Which of P, Q, G, T1 and T2 are needed: 8 electrons in 8 orbitals of FeO(NO)⁻ with its Fe–N bond stretched to 3.10 Å

FeO(NO)⁻, bent to 120°, with its Fe–N bond stretched from 1.66 to 3.10 Å. It lies in the xy plane. Bond lengths in Å: Fe–O2 1.63; N–O4 1.17. We keep 8 electrons in 8 delocalized ROHF/def2-SVP orbitals of the triplet, named by their main parts, and freeze the other 42. Filled in the mean field: 1 = s(O2) + σ(Fe–O2), 2 = s(O2) − σ(Fe–O2), 3 = p(O2). Half filled: 4 = π*(N–O4), 5 = πz*(N–O4). Empty: 6 = sd(Fe) + σ*(Fe–O2), 7 = d(Fe), 8 = sd(Fe) − σ*(Fe–O2).

H = Σ h_pq E_pq + ½ Σ (pq|rs)(E_pq E_rs − δ_qr E_ps), where E_pq = a_p†a_q + b_p†b_q, and a and b annihilate up and down electrons. Our bounds are for this finite model, defined by these rounded integrals, with h_pq = h_qp, (pq|rs) = (qp|rs) = (rs|pq) and all others zero. Repulsion integrals under 15 were replaced by their mean field. All energies are in millihartree.
h11 = −4271, h22 = −3442, h33 = −3308, h44 = −1305, h55 = −1301, h66 = −1829, h77 = −2118, h88 = −2165, h12 = −39, h16 = 288, h18 = −272, h26 = −287, h27 = −34, h28 = 467, h34 = −1, h36 = 334, h37 = −345, h46 = 28, h48 = 7, h67 = 44, h68 = −37, h78 = 90
(11|11) = 746, (11|22) = 658, (11|33) = 643, (11|44) = 124, (11|55) = 123, (11|66) = 303, (11|77) = 369, (11|88) = 406, (22|22) = 650, (22|33) = 566, (22|44) = 126, (22|55) = 124, (22|66) = 296, (22|77) = 384, (22|88) = 419, (33|33) = 606, (33|44) = 124, (33|55) = 123, (33|66) = 294, (33|77) = 374, (33|88) = 385, (44|44) = 547, (44|55) = 507, (44|66) = 166, (44|77) = 161, (44|88) = 155, (55|55) = 557, (55|66) = 165, (55|77) = 160, (55|88) = 153, (66|66) = 295, (66|77) = 393, (66|88) = 386, (77|77) = 820, (77|88) = 706, (88|88) = 727
(12|12) = 129, (13|13) = 122, (16|16) = 22, (18|18) = 31, (23|23) = 31, (26|26) = 17, (28|28) = 83, (36|36) = 24, (37|37) = 51, (45|45) = 22, (68|68) = 43, (78|78) = 31
(11|16) = −75, (11|18) = 75, (11|26) = 70, (11|27) = 17, (11|28) = −117, (11|36) = −80, (11|37) = 88, (11|67) = −18, (11|78) = −19, (22|12) = 39, (22|16) = −53, (22|18) = 37, (22|26) = 64, (22|28) = −100, (22|36) = −65, (22|37) = 64, (22|78) = −18, (33|16) = −54, (33|18) = 53, (33|26) = 51, (33|28) = −83, (33|36) = −68, (33|37) = 72, (33|67) = −17, (33|78) = −16, (44|46) = −32, (55|46) = −29, (66|12) = −33, (66|16) = −15, (66|28) = 28, (66|37) = −21, (66|68) = 38, (77|12) = −66, (77|16) = −22, (77|18) = −18, (77|26) = 16, (77|27) = −22, (77|28) = 109, (77|37) = −100, (77|38) = 32, (77|67) = 34, (77|68) = 117, (88|12) = −71, (88|16) = −31, (88|26) = 29, (88|27) = −19, (88|28) = 100, (88|37) = −68, (88|38) = 31, (88|67) = 27, (88|68) = 116
(12|16) = 18, (12|18) = −33, (12|28) = −33, (12|37) = 27, (13|16) = −23, (13|17) = 31, (13|38) = 15, (16|18) = −17, (16|28) = 16, (18|28) = −28, (18|37) = 20, (18|68) = −16, (26|28) = −19, (27|28) = −15, (28|36) = 27, (28|37) = −53, (28|38) = 16, (28|68) = 42, (36|37) = −25, (37|68) = −29

We want the energy E of the lowest triplet to within 1.5. In which order should the standard conditions be added, and which make others redundant? The variational 2-RDM (two-electron reduced density matrix) lower bound, or bootstrap, is a semidefinite program. Its unknowns are the one- and two-body moments (expectation values), and it minimizes ⟨H⟩ under conditions that the true state meets. The moments that it finds, the minimizer, need not be those of any state. They can be taken real, and averaged over spin rotations and the changes of orbitals' signs that leave H unchanged. For an open shell, averaging over rotations makes the program smaller but the bound weaker. They obey the sum rules ⟨N⟩ = 8, ⟨E_pq N⟩ = 8⟨E_pq⟩ and ⟨S²⟩ = 2. The usual conditions are ⟨O†O⟩ ≥ 0 for every O that removes two electrons (the P condition), adds two (Q) or moves one (G), and each splits into a singlet and a triplet block by the spin of O. We start with P alone. We leave aside doublet T2, which is by far the largest block. At each step we try several further conditions, and keep the cheapest that meets the target, or else the cheapest that gains at least two thirds as much as the best.

For orbital 1, say, α1 = a1†a1, β1 = b1†b1, α1′ = 1 − α1, n1 = E11, m1 = 2 − n1, q1 = n1 − 1, S1 is its spin, and z1 and s1 project on zero and single occupation. A configuration lists the number of electrons in each orbital. The upper bound comes from a truncated configuration-interaction (CI) trial state, here CISDT (up to three electrons moved from 22211000), at −13808.930. Its main configurations, with their weights rounded down, are 22211000 92.0%, 21111011 1.6%, 22111010 1.4%, 21111101 0.75%, 20211002 0.62%, 22011110 0.53%. We build several such states with the help of full CI, which is affordable here, and pick one with a small error. Full CI also guides the search, by showing how much is left to gain. Numbers are computed in floating point unless they are called proved. Proved bounds are rounded outwards. Unproved energies and gains can be off by 1 in their last digit, as we round them so that they add up. Working uses the printed numbers, an expectation value given without working uses the unrounded moments, and a 0 may be a small number rounded.

Step 1. P alone gives −19098.308, which leaves a gap of 5289.378. We show a few of the moments, rounded, in units of 10⁻³. We mostly pick ones that differ a lot from the trial state's, or that a test below depends on.
moment | meaning | trial state | minimizer
s5 | πz*(N–O4) singly occupied | 1000 | 4000
z1 | orbital 1 empty | 0 | −2875
m1q5 | holes in orbital 1 times excess electrons in πz*(N–O4) | 0 | −17249
q4q5 | excess electrons in π*(N–O4) times excess electrons in πz*(N–O4) | 0 | −3000
S1·S5 | spin correlation of orbital 1 and πz*(N–O4) | 0 | −1937
E61 | an electron from orbital 1 to orbital 6 | −7 | −433
E81 | an electron from orbital 1 to orbital 8 | 11 | 479
Against the trial state, the minimizer changes the terms of H that move no electrons by −4861.71. Among the others, it saves most on moving an electron from orbital 1 to orbital 8 (−259.10), then an electron from orbital 1 to orbital 6 (−248.80).

To find the numbered tests, we scan thousands of simple inequalities at the minimizer, and pick a few that it breaks, favouring short ones with a large estimated gain.

(1) An orbital that is empty or doubly occupied acts as a spin ½ (Anderson's pseudospin), which adding a pair flips. W = ¼[(n4 − 1)(n5 − 1) − (E45² + E54²)] is a product of the pseudospins of π*(N–O4) and πz*(N–O4). It is ¼ or −¾ if neither is singly occupied, and otherwise 0. So W ≥ −¾(1 − s5).
⟨¾(1 − s5) + W⟩ = ⟨¾ − ¾ s5 + ¼ q4q5 − ½ E54²⟩ = 750 − ¾(4000) + ¼(−3000) − ½(0) = −3000, which is impossible. The trial state gives 0.

(2) This tests the spins and occupations of orbital 1 and πz*(N–O4) with the G operators u = α1′, v = β1′ and w = α5′.
⟨u†u⟩ = ⟨α1′⟩ = −937, which is already impossible
⟨v†v⟩ = ⟨β1′⟩ = −937, which is already impossible
⟨w†w⟩ = ⟨α5′⟩ = ⟨1 − α5⟩ = 1000 − 2000 = −1000, which is already impossible
⟨u†v⟩ = ⟨α1′β1′⟩ = −2875
⟨u†w⟩ = ⟨α1′ − α1′α5⟩ = −937 − (−4135) = 3198
⟨v†w⟩ = ⟨β1′ − β1′α5⟩ = −937 − (−5427) = 4490
For O = u + v − w, ⟨O†O⟩ = −937 + (−937) + (−1000) + 2(−2875) − 2(3198) − 2(4490) = −24000, which is impossible. The trial state gives 500.

Erdahl's T1 condition is ⟨O†O + OO†⟩ ≥ 0 for any sum O of products of three annihilators. The three-body terms cancel. T2 is like T1, but for products of a creator followed by two annihilators. Doublet or quartet limits O to that spin.
A condition's cost is its number of Lagrange multipliers: one for an equation or inequality, and r(r + 1)/2 for each spin block with r rows, which makes 6304 for P, Q and G. Its least eigenvalue is that of its matrix at the current minimizer, in the moments' units, with a row for each distinct product of operators. Its gain is the rise in the bound when we add it and solve again.
condition | cost | least eigenvalue | gain
singlet Q | 666 | −3000 | 2560.167
triplet Q | 406 | −1000 | 2136.615
singlet G | 2080 | −12000 | 4734.577
triplet G | 2080 | −5667 | 3241.668
doublet T1 | 14196 | −3000 | 2682.177
quartet T1 | 1596 | −1000 | 1670.055
quartet T2 | 25200 | −5667 | 2528.122
We keep singlet G, and the gap falls to 554.801.

Step 2.
moment | meaning | trial state | minimizer
m1 | holes in orbital 1 | 3 | −1172
m2 | holes in orbital 2 | 53 | 1007
z1 | orbital 1 empty | 0 | 1281
E21² | a pair from orbital 1 to orbital 2 | 3 | −579
E31² | a pair from orbital 1 to p(O2) | 0 | −582

(3) The spin of orbital 1 can't pair fully with orbital 2 and p(O2) at once. They have spin j ≤ 1, and its product with a spin ½ is at least −(j + 1)/2. So S1·(S2 + S3) ≥ −s1.
⟨s1 + S1·S2 + S1·S3⟩ = −3734 + (−378) + (−373) = −4485, which is impossible. The trial state gives 2.

T2′ extends T2 by letting each of its two squares add its own single annihilators, on any of the same orbitals, to O.
(4) This tests a diagonal element of T2′ on orbitals 1 and 2, with u = α1′a2, writing (u,v) for ⟨u†v + vu†⟩.
(u,u) = ⟨α1′α2 + α1′α2′⟩ = ⟨α1′⟩ = −586, which is impossible. The trial state gives 1.5.

condition | cost | least eigenvalue | gain
singlet Q | 666 | −574 | 176.858
triplet Q | 406 | −591 | 513.043
triplet G | 2080 | −1950 | 534.754
doublet T1 | 14196 | −582 | 479.612
quartet T1 | 1596 | −589 | 505.211
quartet T2 | 25200 | −2181 | 535.121
We keep triplet Q, and the gap falls to 41.758.

Step 3.
moment | meaning | trial state | minimizer
n6 | electrons in orbital 6 | 29 | 450
S5·S6 | spin correlation of πz*(N–O4) and orbital 6 | 0 | 106
E73 | an electron from p(O2) to d(Fe) | −122 | −34
E63m3 | an electron from p(O2) to orbital 6, times holes in p(O2) | −21 | −110
E73m3 | an electron from p(O2) to d(Fe), times holes in p(O2) | 26 | 102

(5) This tests the amplitude for moving an electron from p(O2) to orbital 6 with the Q operators u = a3†b3†, v = a3†b6† and w = a3†b7†.
⟨u†u⟩ = ⟨α3′β3′⟩ = −8, which is already impossible
⟨v†v⟩ = ⟨α3′β6′⟩ = ⟨α3′ − α3′β6⟩ = 124 − 61 = 63
⟨w†w⟩ = ⟨α3′β7′⟩ = ⟨α3′ − α3′β7⟩ = 124 − (−3) = 127
⟨u†v⟩ = ⟨−b6†b3α3′⟩ = 55
⟨u†w⟩ = ⟨−b7†b3α3′⟩ = −51
⟨v†w⟩ = ⟨−b7†b6α3′⟩ = 6
For O = 2u − v + w, ⟨O†O⟩ = 4(−8) + 63 + 127 − 4(55) + 4(−51) − 2(6) = −278, which is impossible. The trial state gives 17.2.

(6) This tests the amplitude for moving an electron from p(O2) to orbital 6 with the T1 operators u = a3b3a7, v = a3b6a7 and w = b3a6a7.
(u,u) = ⟨α3β3α7 + α3′β3′α7′⟩ = ⟨α7 + α3′β3′ − α3′α7 − β3′α7⟩ = 48 + (−8) − 46 − (−3) = −3, which is already impossible
(v,v) = ⟨α3β6α7 + α3′β6′α7′⟩ = ⟨α3′ − α3′β6 − α3′α7 + β6α7⟩ = 124 − 61 − 46 + 16 = 33
(w,w) = ⟨β3α6α7 + β3′α6′α7′⟩ = ⟨β3′ − β3′α6 − β3′α7 + α6α7⟩ = 124 − 61 − (−3) + 3 = 69
(u,v) = ⟨−b6†b3α3′ + b6†b3α7⟩ = −(−55) + (−15) = 40
(u,w) = ⟨a6†a3β3′ − a6†a3α7⟩ = −55 − 0 = −55
(v,w) = ⟨−a3†b6†b3a6⟩ = −31
For O = 2u − v + w, (O,O) = 4(−3) + 33 + 69 − 4(40) + 4(−55) − 2(−31) = −228, which is impossible. The trial state gives 19.1.

condition | cost | least eigenvalue | gain
singlet Q | 666 | −142 | 27.797
triplet G | 2080 | −81 | 23.119
doublet T1 | 14196 | −134 | 22.022
quartet T1 | 1596 | −38 | 7.549
quartet T2 | 25200 | −114 | 22.474
The last addition has cut the gain of quartet T1 from 505.211 to 7.549. We keep singlet Q, and the gap falls to 13.961.

Step 4.
moment | meaning | trial state | minimizer
n6 | electrons in orbital 6 | 29 | 212
s4 | π*(N–O4) singly occupied | 1000 | 903
z2 | orbital 2 empty | 10 | 22
m2n6 | holes in orbital 2 times electrons in orbital 6 | 16 | 72
E82 | an electron from orbital 2 to orbital 8 | 30 | 12
Against the trial state, the minimizer changes the terms of H that move no electrons by +31.46. Among the others, it saves most on moving an electron from orbital 2 to orbital 8 (−11.49), then an electron from p(O2) to d(Fe) (−7.97), then an electron from orbital 2 to orbital 6 (−4.25).

(7) The spin of orbital 2 can't pair fully with orbitals 6 and 8 at once. They have spin j ≤ 1. So S2·(S6 + S8) ≥ −s2.
⟨s2 + S2·S6 + S2·S8⟩ = 20 + (−22) + (−44) = −46, which is impossible. The trial state gives 8.9.

(8) This tests a diagonal element of T1 on orbitals 2, 6 and 8, with u = a2a6a8.
(u,u) = ⟨α2α6α8 + α2′α6′α8′⟩ = ⟨α2′ − α2′α6 − α2′α8 + α6α8⟩ = 32 − 25 − 32 + 3 = −22, which is impossible. The trial state gives 0.3.

condition | cost | least eigenvalue | gain
triplet G | 2080 | −33 | 7.028
doublet T1 | 14196 | −32 | 6.784
quartet T1 | 1596 | −29 | 6.222
quartet T2 | 25200 | −42 | 7.603
We keep quartet T1, and the gap falls to 7.739.

Step 5. The unit is now 10⁻⁴.
moment | meaning | trial state | minimizer
n6 | electrons in orbital 6 | 292 | 2046
m3n6 | holes in p(O2) times electrons in orbital 6 | 378 | 1411
S4·S6 | spin correlation of π*(N–O4) and orbital 6 | −2 | −1400
E82 | an electron from orbital 2 to orbital 8 | 300 | 16
E73m3 | an electron from p(O2) to d(Fe), times holes in p(O2) | 256 | 399

(9) This tests the amplitude for moving an electron from p(O2) to d(Fe) with the G operators u = b3†a7, v = b3†a3 and w = b7†a3.
⟨u†u⟩ = ⟨β3′α7⟩ = 64
⟨v†v⟩ = ⟨α3β3′⟩ = ⟨β3′ − α3′β3′⟩ = 598 − 216 = 382
⟨w†w⟩ = ⟨α3β7′⟩ = ⟨1 − α3′ − β7 + α3′β7⟩ = 10000 − 598 − 282 + 64 = 9184
⟨u†v⟩ = ⟨a7†a3β3′⟩ = 199
⟨u†w⟩ = ⟨−a7†b7†b3a3⟩ = 690
⟨v†w⟩ = ⟨−b7†b3 + b7†b3α3′⟩ = −(−492) + 199 = 691
For O = 18u − 7v − w, ⟨O†O⟩ = 324(64) + 49(382) + 9184 − 252(199) − 36(690) + 14(691) = −16676, which is impossible. The trial state gives 5300.

(10) This tests the amplitude for moving an electron from orbital 6 to d(Fe) with the T1 operators u = a3a6b6, v = a3b6a7 and w = b3a6a7.
(u,u) = ⟨α3α6β6 + α3′α6′β6′⟩ = ⟨α3′ − α3′α6 − α3′β6 + α6β6⟩ = 598 − 329 − 376 + 73 = −34, which is already impossible
(v,v) = ⟨α3β6α7 + α3′β6′α7′⟩ = ⟨α3′ − α3′β6 − α3′α7 + β6α7⟩ = 598 − 376 − 262 + 44 = 4
(w,w) = ⟨β3α6α7 + β3′α6′α7′⟩ = ⟨β3′ − β3′α6 − β3′α7 + α6α7⟩ = 598 − 376 − 64 + 12 = 170
(u,v) = ⟨a7†a6α3′ − a7†a6β6⟩ = −192 − (−34) = −158
(u,w) = ⟨−a7†b3†b6a3⟩ = 145
(v,w) = ⟨−a3†b6†b3a6⟩ = 47
For O = 2u + 2v − w, (O,O) = 4(−34) + 4(4) + 170 + 8(−158) − 4(145) − 4(47) = −1982, which is impossible. The trial state gives 332.

condition | cost | least eigenvalue | gain
triplet G | 2080 | −116 | 2.389
doublet T1 | 14196 | −308 | 4.704
quartet T2 | 25200 | −164 | 2.418
We keep doublet T1, and the gap falls to 3.035.

We stop here, at our limit of five steps.

The bound falls short of the target.

We are left with singlet P, triplet P, singlet G, triplet Q, singlet Q, quartet T1 and doublet T1, which cost 20016 and leave 3.035. For comparison, P, Q and G leave 6.933, and all nine blocks leave 2.538. Adding all of T2′ to those, at a cost of 164856, would leave 0.827.

For the member of the multiplet with Sz = S, which S₊ annihilates, instead of the average over rotations, P, Q and G alone would cost 18200 and leave an energy gap of 1.599.

For the conditions that we kept, the Lagrange multipliers write H as a constant plus terms with nonnegative expectation values (a sum-of-squares certificate, too long to print). Rounding them and the trial state, checking in exact arithmetic and rounding the result outwards proves −13811.965 ≤ E ≤ −13808.930.
Evaluating the certificate in the trial state shows where the remaining gap is, rounded so as to add up: 0.135 in singlet P, 0.023 in triplet P, 1.366 in singlet G, 0.274 in triplet Q, 0.418 in singlet Q, 0.177 in quartet T1 and 0.642 in doublet T1. Full CI gives −13809.166, so 0.236 of the gap is the trial state's own error.